Do the charges −1, −1.2 and 3/2 bind at masses 1, 2/3 and ∞?

In the 3D continuum (ħ = 1), three particles with masses 1, 2/3 and ∞ and charges −1, −1.2 and 3/2 have
H = p₁²/2 + 3p₂²/4 + 1.2/r₁₂ − 3/(2r₁₃) − 1.8/r₂₃.
E is the bottom of the spectrum, with particle 3 fixed.

Final and intermediate bounds are rounded outwards (lower ones down, upper ones up), with their coefficients rounded in the safe direction. Percentages come from the printed numbers.

1. The threshold. The atom 13 has reduced mass 1 and energy −9/8 and the atom 23 has reduced mass 2/3 and energy −1.08, so binding means E < −9/8. Far away, particle 2 feels −0.6/r, which guarantees some binding but not how much.

2. One exponential. Any state's mean energy bounds E from above. Put r₁₂ = x + y, r₁₃ = x + z, r₂₃ = y + z, with volume r₁₂r₁₃r₂₃ dx dy dz. For the weight exp(−αx − βy − γz), let Π = αβγ. In units of 1/Π³, the overlap (the integral of 1) is 2(α + β + γ)(αβ + αγ + βγ) − 4Π, and the integral of 1/r₁₂ is 2α²β² + (α + β + γ)Π. By parts, ψ = e^(−F) has ⟨p²⟩ = ⟨∇²F⟩/2. Between two exponentials with exponents a, b and a′, b′ at a particle, its p² gives (a + b)(a′ + b′) − (ab′ + a′b)(1 − cos θ), with θ the angle there, and the integral of 1 − cos θ₁ is 4α²(β + γ). Take ψ = exp(r₁₂/2 − 7r₁₃/2 − 5r₂₃/2).
ψ² has (α, β, γ) = (6, 4, 12), Π = 288 and overlap 2·22·144 − 4·288 = 5184. 1/r₁₂ gives 2·24² + 6336 = 7488, 1/r₁₃ gives 2·72² + 6336 = 16704 and 1/r₂₃ gives 2·48² + 6336 = 10944.
Then p₁² gives −(1/2)·7488 + (7/2)·16704 = 54720 and p₂² gives −(1/2)·7488 + (5/2)·10944 = 23616. The kinetic energy is (1/2)·54720 + (3/4)·23616 = 45072 and the net attraction is −1.2·7488 + (3/2)·16704 + 1.8·10944 = 35769.6.
Multiplying the exponents by λ gives ⟨H⟩ ≤ 8.69445λ² − 6.9λ. At λ ≈ 0.3968, E ≤ −6.9²/(4·8.69445) ≤ −1.3689. That is 21.7% below −9/8.

3. Two exponentials. Take ψ = φ + χ/3, with φ = exp(r₁₂ − 7r₁₃ − 4r₂₃) and χ = exp(r₁₂ − 4r₁₃ − 7r₂₃).
φ² has (α, β, γ) = (12, 6, 22), Π = 1584 and overlap 2·40·468 − 4·1584 = 31104. 1/r₁₂ gives 2·72² + 63360 = 73728, 1/r₁₃ gives 2·264² + 63360 = 202752 and 1/r₂₃ gives 2·132² + 63360 = 98208.
Then p₁² gives −73728 + 7·202752 = 1345536 and p₂² gives −73728 + 4·98208 = 319104. The kinetic energy is (1/2)·1345536 + (3/4)·319104 = 912096 and the net attraction is −1.2·73728 + (3/2)·202752 + 1.8·98208 = 392428.8.
φχ has (α, β, γ) = (9, 9, 22), Π = 1782 and overlap 2·40·477 − 4·1782 = 31032. 1/r₁₂ gives 2·81² + 71280 = 84402, 1/r₁₃ gives 2·198² + 71280 = 149688 and 1/r₂₃ gives 2·198² + 71280 = 149688. The three 1 − cos θ give 10044, 10044 and 34848.
Then p₁² gives 18·31032 + 11·10044 = 669060 and p₂² gives 18·31032 + 11·10044 = 669060. The kinetic energy is (1/2)·669060 + (3/4)·669060 = 836325 and the net attraction is −1.2·84402 + (3/2)·149688 + 1.8·149688 = 392688.
χ² has (α, β, γ) = (6, 12, 22), Π = 1584 and overlap 2·40·468 − 4·1584 = 31104. 1/r₁₂ gives 2·72² + 63360 = 73728, 1/r₁₃ gives 2·132² + 63360 = 98208 and 1/r₂₃ gives 2·264² + 63360 = 202752.
Then p₁² gives −73728 + 4·98208 = 319104 and p₂² gives −73728 + 7·202752 = 1345536. The kinetic energy is (1/2)·319104 + (3/4)·1345536 = 1168704 and the net attraction is −1.2·73728 + (3/2)·98208 + 1.8·202752 = 423792.
Relative to φ², the other two have the weights (2/3)·(8/9)³ ≈ 0.4682213 and (1/9)·1³ = 1/9. The sums are about 49089.84 for the norm, 1433537 for the kinetic energy and 623381.7 for the attraction.
Multiplying the exponents by λ gives ⟨H⟩ ≤ 29.2024λ² − 12.6987λ. At λ ≈ 0.2174, E ≤ −12.6987²/(4·29.2024) ≤ −1.3805.

4. Bazley's lower bound. Without 1.2/r₁₂ the ground state is exp(−3r₁₃/2 − 1.2r₂₃), at −9/8 − 1.08 = −2.205, and the next level is 0.81 higher. The bare ground state has ⟨r₁₂⟩ = 3/3 + 3/2.4 − (3·(3/2)² + 7·(3/2)·1.2 + 3·1.2²)/(2·2.7³) ≤ 1.649, so by Cauchy–Schwarz 1.2/r₁₂ is at least 1.2/1.649 times its projector. That lifts this one state and leaves the next level where it is.
E ≥ −2.205 + min(1.2/1.649, 0.81) ≥ −1.4773.

Result: −1.4773 ≤ E ≤ −1.3805. The system is bound by at least 1.3805 − 9/8 = 0.2555, or about 22.7% of the atom's binding energy. A large basis gives −1.3867 (uncertified), so the proof finds about 98% of the binding.
Step 3's state has ⟨1/r₁₂⟩ ≤ 0.538, ⟨1/r₁₃⟩ ≈ 1.26 and ⟨1/r₂₃⟩ ≈ 0.845. So it stays below −9/8 while the coefficient of 1/r₁₂ is under 1.2 + 0.2555/0.538 ≥ 1.67.

Second case. Three particles with masses 1, 2/3 and ∞ and charges −1, −3/2 and 3/2 have
H = p₁²/2 + 3p₂²/4 + 3/(2r₁₂) − 3/(2r₁₃) − 9/(4r₂₃).

1. The threshold. The atom 13 has reduced mass 1 and energy −9/8 and the atom 23 has reduced mass 2/3 and energy −27/16, so binding means E < −27/16.

2. One exponential. Take ψ = exp(−r₁₃/2 − 6r₂₃).
ψ² has (α, β, γ) = (1, 12, 13), Π = 156 and overlap 2·26·181 − 4·156 = 8788. 1/r₁₂ gives 2·12² + 4056 = 4344, 1/r₁₃ gives 2·13² + 4056 = 4394 and 1/r₂₃ gives 2·156² + 4056 = 52728.
Then p₁² gives (1/2)·4394 = 2197 and p₂² gives 6·52728 = 316368. The kinetic energy is (1/2)·2197 + (3/4)·316368 = 476749/2 and the net attraction is −(3/2)·4344 + (3/2)·4394 + (9/4)·52728 = 118713.
Multiplying the exponents by λ gives ⟨H⟩ ≤ 27.125λ² − 13.5085λ. At λ ≈ 0.2490, E ≤ −13.5085²/(4·27.125) ≤ −1.6818. That is 0.34% above −27/16.

3. Two exponentials. Take ψ = φ + χ/3, with φ = exp(r₁₂ − 5r₁₃ − 4r₂₃) and χ = exp(−r₁₃ − 5r₂₃).
φ² has (α, β, γ) = (8, 6, 18), Π = 864 and overlap 2·32·300 − 4·864 = 15744. 1/r₁₂ gives 2·48² + 27648 = 32256, 1/r₁₃ gives 2·144² + 27648 = 69120 and 1/r₂₃ gives 2·108² + 27648 = 50976.
Then p₁² gives −32256 + 5·69120 = 313344 and p₂² gives −32256 + 4·50976 = 171648. The kinetic energy is (1/2)·313344 + (3/4)·171648 = 285408 and the net attraction is −(3/2)·32256 + (3/2)·69120 + (9/4)·50976 = 169992.
φχ has (α, β, γ) = (5, 8, 15), Π = 600 and overlap 2·28·235 − 4·600 = 10760. 1/r₁₂ gives 2·40² + 16800 = 20000, 1/r₁₃ gives 2·75² + 16800 = 28050 and 1/r₂₃ gives 2·120² + 16800 = 45600. The three 1 − cos θ give 2300, 5120 and 11700.
Then p₁² gives 4·10760 + 2300 = 45340 and p₂² gives 15·10760 + 5·5120 = 187000. The kinetic energy is (1/2)·45340 + (3/4)·187000 = 162920 and the net attraction is −(3/2)·20000 + (3/2)·28050 + (9/4)·45600 = 114675.
χ² has (α, β, γ) = (2, 10, 12), Π = 240 and overlap 2·24·164 − 4·240 = 6912. 1/r₁₂ gives 2·20² + 5760 = 6560, 1/r₁₃ gives 2·24² + 5760 = 6912 and 1/r₂₃ gives 2·120² + 5760 = 34560.
Then p₁² gives 6912 and p₂² gives 5·34560 = 172800. The kinetic energy is (1/2)·6912 + (3/4)·172800 = 133056 and the net attraction is −(3/2)·6560 + (3/2)·6912 + (9/4)·34560 = 78288.
Relative to φ², the other two have the weights (2/3)·(36/25)³ = 1.990656 and (1/9)·(18/5)³ = 5.184. The sums are about 72995.3 for the norm, 1299490 for the kinetic energy and 804115 for the attraction.
Multiplying the exponents by λ gives ⟨H⟩ ≤ 17.8024λ² − 11.0159λ. At λ ≈ 0.3094, E ≤ −11.0159²/(4·17.8024) ≤ −1.7041.

4. Bazley's lower bound. Without 3/(2r₁₂) the ground state is exp(−3r₁₃/2 − 3r₂₃/2), at −9/8 − 27/16 = −45/16, and the next level is 27/32 higher. The bare ground state has ⟨r₁₂⟩ = 35/(16·(3/2)) = 35/24, so by Cauchy–Schwarz 3/(2r₁₂) is at least (3/2)/(35/24) times its projector.
E ≥ −45/16 + min((3/2)/(35/24), 27/32) = −63/32 ≥ −1.9688.

Result: −1.9688 ≤ E ≤ −1.7041. The system is bound by at least 1.7041 − 27/16 = 0.0166, or about 0.98% of the atom's binding energy, which step 2's state missed. A large basis gives −1.7106 (uncertified), so the proof finds about 72% of the binding.
Step 3's state has ⟨1/r₁₂⟩ ≤ 0.450, ⟨1/r₁₃⟩ ≈ 0.682 and ⟨1/r₂₃⟩ ≈ 1.36. So it stays below −27/16 while the coefficient of 1/r₁₂ is under 3/2 + 0.0166/0.450 ≥ 1.536.